A ladder of bounds on the lowest ¹A₁, ³T₂ and ¹T₂ levels of two electrons on charges 1, 3/2, 3/2, 3/2 and 3/2 (centred tetrahedron, R = 1.5 bohr)

Two electrons move in the continuum around fixed point charges: X(2), X(3), X(4) and X(5) form a regular tetrahedron, at a distance R from X(1) at its centre, where R = 1.5. In atomic units Ĥ = h₁ + h₂ + 1/r₁₂, with h = −∇²/2 − 1/r_X(1) − (3/2)/r_X(2) − (3/2)/r_X(3) − (3/2)/r_X(4) − (3/2)/r_X(5). Energies omit the Coulomb energy among the centres, 4·(3/2)/1.5 + 6·(9/4)/2.4495 ≈ 9.511. The point group is Td, with X(1) at (0, 0, 0) and X(2) at (0.87, 0.87, 0.87) and the others placed by symmetry. In each of the sectors ¹A₁ (totally symmetric), ³T₂ (transforming like z) and ¹T₂, the levels are E₀ ≤ E₁ ≤ …, with each multiplet counted once. Enclose E₀.

Bounds are rounded outwards (lower ones and ρ down, upper ones up). Percentage gaps come from the printed numbers.

The simplest bound unites the centres. With the hydrogen-like g_A = −∇²/2 − 7/r_A, h = (1/7)g_X(1) + (3/14)g_X(2) + (3/14)g_X(3) + (3/14)g_X(4) + (3/14)g_X(5), so dropping the repulsion and filling each g's shells gives at least −49 for singlets (1s²) and −30.625 for triplets (1s 2s). The states of h below −1.2 are counted by the eigenvalues above 1 of its Birman–Schwinger kernel. Expanding that in 1425 Sturmians, with a bound on the rest, shows that eigenvalue number 27 is at most 0.961, so there are only 26: 4×a₁ + 5×t₂ + 2×e + t₁. Gaussian orbitals |i⟩ approximate those, and a₁ + t₂ more allow for correlation. Bounds on their residuals prove h ≥ Σ eᵢ|i⟩⟨i| − 1.2(1 − P), where P projects on all 30. These are the main ones used below, with their radius about the centre of charge, their mean inverse distance from each kind of centre (which shows where they sit) and their e:

orbital | √⟨r²⟩ | ⟨1/r_X(1)⟩ | ⟨1/r_X(2)⟩ | e
1a₁ | 1.19 | 1.25 | 0.69 | −4.410
1t₂ | 1.64 | 0.71 | 0.74 | −3.491
2a₁ | 1.88 | 1.05 | 0.62 | −2.666
2t₂ | 2.00 | 0.60 | 0.55 | −2.340
3a₁ | 2.7 | 0.45 | 0.49 | −1.784
3t₂ | 3.0 | 0.46 | 0.40 | −1.767

¹A₁ has 5·6/2 (a₁⊗a₁) + 6·7/2 (t₂⊗t₂) + 2·3/2 (e⊗e) + 1·2/2 (t₁⊗t₁) = 40 configurations. ³T₂ has 5·6 (a₁⊗t₂) + 6·5/2 (t₂⊗t₂) + 6·2 (t₂⊗e) + 6·1 (t₂⊗t₁) + 2·1 (e⊗t₁) = 65 configurations. ¹T₂ has 5·6 (a₁⊗t₂) + 6·7/2 (t₂⊗t₂) + 6·2 (t₂⊗e) + 6·1 (t₂⊗t₁) + 2·1 (e⊗t₁) + 1·2/2 (t₁⊗t₁) = 72 configurations. Without repulsion a configuration has its bare energy, the sum of its e. A state with an electron outside P is only known to lie above −4.410 − 1.2 = −5.610, a ceiling on every bound from these orbitals. Bazley's projection restores part of the repulsion: by Cauchy–Schwarz, 1/r₁₂ is at least the operator that is (Q r₁₂ Q)⁻¹ on a set Q of configurations and 0 elsewhere, so that replacement lowers every level.

Alone in Q, a configuration is lifted by 1/⟨r₁₂⟩, which is less than its true ⟨1/r₁₂⟩, while the others stay at their bare energies. The lowest few are:

sector | configuration | bare | ⟨r₁₂⟩ | bare + 1/⟨r₁₂⟩ | ⟨1/r₁₂⟩
¹A₁ | (1a₁)² | −4.410 − 4.410 = −8.820 | 1.544 | −8.17 | 0.840
¹A₁ | 1a₁ 2a₁ | −4.410 − 2.666 = −7.076 | 1.957 | −6.57 | 0.794
¹A₁ | (1t₂)² | −3.491 − 3.491 = −6.982 | 1.707 | −6.40 | 0.901
¹A₁ | 1a₁ 3a₁ | −4.410 − 1.784 = −6.194 | 2.780 | −5.83 | 0.450
³T₂ | 1a₁ 1t₂ | −4.410 − 3.491 = −7.901 | 2.122 | −7.43 | 0.533
³T₂ | 1a₁ 2t₂ | −4.410 − 2.340 = −6.750 | 2.215 | −6.30 | 0.520
³T₂ | 1a₁ 3t₂ | −4.410 − 1.767 = −6.177 | 3.043 | −5.85 | 0.392
³T₂ | 1t₂ 2a₁ | −3.491 − 2.666 = −6.157 | 2.470 | −5.75 | 0.493
¹T₂ | 1a₁ 1t₂ | −4.410 − 3.491 = −7.901 | 1.653 | −7.30 | 0.787
¹T₂ | (1t₂)² | −3.491 − 3.491 = −6.982 | 1.937 | −6.47 | 0.744
¹T₂ | 1a₁ 2t₂ | −4.410 − 2.340 = −6.750 | 2.137 | −6.28 | 0.601
¹T₂ | 1a₁ 3t₂ | −4.410 − 1.767 = −6.177 | 3.019 | −5.85 | 0.442

With Q made of all configurations of the lowest orbitals (38 s in all), each sector's first two levels are bounded as follows:

orbitals | size of Q in ¹A₁ | E₀ ≥ | E₁ ≥ | size of Q in ³T₂ | E₀ ≥ | E₁ ≥ | size of Q in ¹T₂ | E₀ ≥ | E₁ ≥
1 | 1 | −8.173 | −7.076 | 0 | −7.901 | −6.750 | 0 | −7.901 | −6.982
4 | 2 | −8.145 | −7.076 | 1 | −7.430 | −6.750 | 2 | −7.283 | −6.750
5 | 4 | −8.114 | −6.523 | 2 | −7.417 | −6.750 | 3 | −7.283 | −6.750
8 | 6 | −8.110 | −6.521 | 5 | −7.411 | −6.295 | 7 | −7.276 | −6.414
11 | 10 | −8.109 | −6.518 | 9 | −7.409 | −6.292 | 11 | −7.270 | −6.410
20 | 18 | −8.104 | −6.505 | 27 | −7.402 | −6.284 | 32 | −7.255 | −6.398
26 | 29 | −8.100 | −6.490 | 47 | −7.400 | −6.276 | 53 | −7.252 | −6.395
27 | 34 | −8.099 | −6.479 | 52 | −7.400 | −6.276 | 58 | −7.251 | −6.393
30 | 40 | −8.094 | −6.472 | 65 | −7.398 | −6.270 | 72 | −7.249 | −6.390

For a normalized ψ of K symmetrized correlated Gaussians, λ = ⟨Ĥ⟩ is an upper bound and r = (Ĥ − λ)ψ is the residual. If λ < ρ ≤ E₁, then (Ĥ − E₀)(Ĥ − ρ) ≥ 0, which gives Temple's E₀ ≥ λ − ‖r‖²/(ρ − λ). Even with half its kinetic energy, h is certified to stay above −5.7. So with T the electrons' kinetic energy and any s > 0, Ĥ + c ≥ (T + s)/2 for c = 11.4 + s/2. Dividing the product by Ĥ + c discounts the residual's short wavelengths, and gives the weighted bound E₀ ≥ λ − μ(ρ + c)/(ρ − λ) for a certified μ ≥ 2⟨r|(T + s)⁻¹|r⟩. Both norms are rounded up far enough to cover the rounding of λ.

¹A₁ has ρ = −6.472, s = 2 and c = 12.4:

K | λ | ‖r‖² | μ | Temple's bound | weighted bound | seconds
1 | −7.873 | 2.60 | 0.327 | −9.73 | −9.257 | 0.3
2 | −7.984 | 2.37 | 0.162 | −9.56 | −8.620 | 0.5
4 | −8.039 | 1.60 | 0.0486 | −9.07 | −8.223 | 0.9
8 | −8.0553 | 1.09 | 0.0148 | −8.744 | −8.1108 | 2.1
16 | −8.0601 | 0.623 | 0.00315 | −8.453 | −8.0719 | 6.2
32 | −8.06123 | 0.235 | 0.000310 | −8.210 | −8.06239 | 16
64 | −8.061339 | 0.0852 | 3.06×10⁻⁵ | −8.1150 | −8.061454 | 58

In the last row ρ − λ = 1.589339, so the weighted bound subtracts 3.06×10⁻⁵·5.928/1.589339 ≤ 0.000115.

³T₂ has ρ = −6.27, s = 2 and c = 12.4:

K | λ | ‖r‖² | μ | Temple's bound | weighted bound | seconds
2 | −7.307 | 2.79 | 0.143 | −10.00 | −8.153 | 0.2
4 | −7.360 | 1.88 | 0.0462 | −9.09 | −7.620 | 0.4
8 | −7.3762 | 1.12 | 0.0159 | −8.39 | −7.4644 | 0.9
16 | −7.3818 | 0.683 | 0.00392 | −7.997 | −7.4035 | 2.5
32 | −7.38324 | 0.277 | 0.000613 | −7.633 | −7.38662 | 8.1
64 | −7.383475 | 0.128 | 7.64×10⁻⁵ | −7.499 | −7.383896 | 27
128 | −7.3835012 | 0.0615 | 1.05×10⁻⁵ | −7.4388 | −7.3835591 | 81

In the last row ρ − λ = 1.1135012, so the weighted bound subtracts 1.05×10⁻⁵·6.13/1.1135012 ≤ 0.0000579.

¹T₂ has ρ = −6.39, s = 2 and c = 12.4:

K | λ | ‖r‖² | μ | Temple's bound | weighted bound | seconds
2 | −7.099 | 2.98 | 0.190 | −11.31 | −8.710 | 0.1
4 | −7.162 | 2.13 | 0.0819 | −9.93 | −7.800 | 0.3
8 | −7.192 | 1.73 | 0.0354 | −9.35 | −7.458 | 0.9
16 | −7.2059 | 1.08 | 0.00836 | −8.53 | −7.2675 | 2.4
32 | −7.20890 | 0.435 | 0.00133 | −7.741 | −7.21867 | 8.0
64 | −7.20939 | 0.201 | 0.000172 | −7.455 | −7.21066 | 22
128 | −7.209449 | 0.0776 | 2.14×10⁻⁵ | −7.3042 | −7.209606 | 88

In the last row ρ − λ = 0.819449, so the weighted bound subtracts 2.14×10⁻⁵·6.01/0.819449 ≤ 0.000157.

Here are the lower bounds together. In brackets is each one's gap to the best upper bound, relative to the ionization energy (the ion's ground energy, from a separate trial function, less this level's upper bound: −4.409 + 8.061 = 3.652 for ¹A₁, −4.409 + 7.383 = 2.974 for ³T₂, −4.409 + 7.209 = 2.800 for ¹T₂).

method | ¹A₁ | ³T₂ | ¹T₂
united centres | −49 (1121%) | −30.625 (781%) | −49 (1493%)
bare | −8.820 (21%) | −7.901 (17%) | −7.901 (25%)
Bazley, one configuration | −8.173 (3.1%) | −7.430 (1.6%) | −7.297 (3.1%)
Bazley, 30 orbitals | −8.094 (0.89%) | −7.398 (0.49%) | −7.249 (1.4%)
Temple | −8.1150 (1.5%) | −7.4388 (1.9%) | −7.3042 (3.4%)
weighted | −8.061454 (0.0031%) | −7.3835591 (0.0019%) | −7.209606 (0.0056%)
E₀ ∈ | [−8.061454, −8.061339] | [−7.3835591, −7.3835012] | [−7.209606, −7.209449]

³T₂ − ¹A₁ is in [0.6777799, 0.6779528], and the first row whose bound on ³T₂ proves that order is "bare". ¹T₂ − ¹A₁ is in [0.851733, 0.852005], and the first row whose bound on ¹T₂ proves that order is "bare". Adding at least 9.511 for the centres puts ¹A₁ above 1.449, at least 3.699 above separated centres with one 1s electron on a charge 3/2 and one 1s electron on another charge 3/2 (−9/8 − 9/8 = −2.25). Adding at least 9.511 for the centres puts ³T₂ above 2.127, at least 4.377 above separated centres with one 1s electron on a charge 3/2 and one 1s electron on another charge 3/2. The lowest triplet is ³T₂, as the same methods give ³A₁ ≥ −6.571, ³T₁ ≥ −6.539, ³E ≥ −6.082 and at least −5.610 in every other sector. The last trial functions have these means, which are not bounds (Σ runs over the electrons, and equivalent centres are averaged):

state | kinetic energy | r₁₂ | 1/r₁₂ | Σ1/r_X(1) | Σ1/r_X(2)
¹A₁ | 1.869 | 1.80 | 0.686 | 2.258 | 1.393
³T₂ | 2.567 | 2.24 | 0.499 | 1.868 | 1.430
¹T₂ | 2.613 | 1.99 | 0.610 | 1.881 | 1.425